Closed-walk bounds for the Γ-matrix Kitaev model on the stacked breathing kagome lattice, K = (3, 2, 1)

Eight-level systems, each with seven anticommuting Hermitian matrices Γ that square to 1, sit on the infinite stacked breathing kagome lattice (identical layers directly above each other). Its 3D cell has three sites (A1 to A3), and A2(1,−1,0) is A2 shifted by (1,−1,0) cells. Each cell's nine bonds form three symmetry classes:
class 1, K₁ = 3: A1–A2, A1–A3, A2–A3 (in a layer, making triangles)
class 2, K₂ = 2: A1–A2(1,−1,0), A1–A3(0,−1,0), A2–A3(−1,0,0) (in a layer, making triangles)
class 3, K₃ = 1: A1–A1(0,0,1), A2–A2(0,0,1), A3–A3(0,0,1) (between layers, making chains)
A site uses a different Γ for each of its bonds in H = Σ K ΓᵢΓⱼ. Bound the ground-state energy per site, e, without assuming a flux sector.

Bounds are rounded outwards (lower ones down, upper ones up), and any percentage after “over” down. Gaps come from the printed bounds.

Kitaev's mapping turns H into free Majorana fermions with conserved bond signs uᵢⱼ = −uⱼᵢ = ±1. For the best signs, e = −⟨|ε|⟩/2, averaged over the eigenvalues ε of Mᵢⱼ = iKuᵢⱼ. Row sums show |ε| ≤ 12. The moments μₙ = ⟨εⁿ⟩ count closed walks, and odd loops cancel against their reverses. Let w₁, w₂ be the mean product of iu around these loops, from −1 (π flux) to 1:
w₁: A1–A2–A2(0,0,1)–A1(0,0,1), three squares a cell
w₂: A1–A1(0,0,1)–A3(0,−1,1)–A3(0,−1,0), three squares a cell
With ΣK² = 28 at A1,
  μ₂ = 28
  μ₄ = 1372 + 72w₁ + 32w₂
  μ₆ = 78422 + 9936w₁ + 4896w₂ + 3912v
where −1 ≤ v ≤ 1 averages the 25 further loops a cell that 6 steps can trace.

Cauchy–Schwarz gives e ≥ −√μ₂/2 ≥ −2.6458. An even polynomial that touches t = |ε| from above at 3 and 8 uses more:
  83520 + 13465t² − 170t⁴ + t⁶ − 63888t = (t − 3)²(t − 8)²(145 + 22t + t²) ≥ 0.
Averaging gives 63888⟨|ε|⟩ ≤ 305722 − 2304w₁ − 544w₂ + 3912v, which is at most 312482, at w₁ = −1, w₂ = −1 and v = 1. So e ≥ −156241/63888 > −2.4456.

For a trial sector, take u = 1 along each bond as listed, but −1 on A1–A3, A1–A1(0,0,1), A3–A3(0,0,1), A1(0,0,1)–A1(0,0,2), A3(0,0,1)–A3(0,0,2), A1(0,1,0)–A3(0,1,0), A1(0,1,0)–A2(1,0,0), A2(0,1,0)–A3(−1,1,0), A1(0,1,1)–A2(0,1,1) and A2(0,1,1)–A3(0,1,1), repeated by (1,0,0), (1,−2,0) and (0,0,2). Then w₁ = −1 and w₂ = −1, and this sector has μ₄ = 1268 and μ₆ = 67502. Hölder's inequality gives e ≤ −√(μ₂³/μ₄)/2 ≤ −2.0804, and polynomials under |ε| of degree 8 and 32 give −2.3338 and −2.4126. An uncertified band sum is −2.4128.

Any even polynomial above |ε| on [0, 12] bounds e from below once every loop is given its worst flux. A linear program picks one of each degree, and Sturm's theorem checks it. The last two columns describe the uncertified optimum, and like the gap they use the loop relations.
degree | loop types | e ≥ | with loop relations | relative gap to −2.4126 | touches at t | w₁, w₂
2 | 0 | −2.6458 | −2.6458 | 9.7% | 5.3 | –
4 | 2 | −2.5643 | −2.5643 | 6.3% | 4.9, 12.0 | −1, −1
6 | 9 | −2.4378 | −2.4378 | 1.0% | 3.2, 7.5 | −1, −1
8 | 47 | −2.4378 | −2.4337 | 0.87% | 3.2, 7.4, 12.0 | −1, −1
10 | 412 | −2.4378 | −2.4190 | 0.27% | 2.8, 5.8, 7.8 | −0.94, −0.94
The 9660 loop relations at degree 10 are among the linear inequalities that follow when two loops' signs fix that of a third.

The best lower bound is the table's entry for degree 10 with loop relations, from a separate polynomial that isn't printed. So −2.4190 ≤ e ≤ −2.4126. At degree 10 with the loop relations, w₁ ≥ −0.68 would force e ≥ −2.4124, so over 84% of those squares have π flux; and w₂ ≥ −0.61 would force e ≥ −2.4123, so over 80% of those squares have π flux.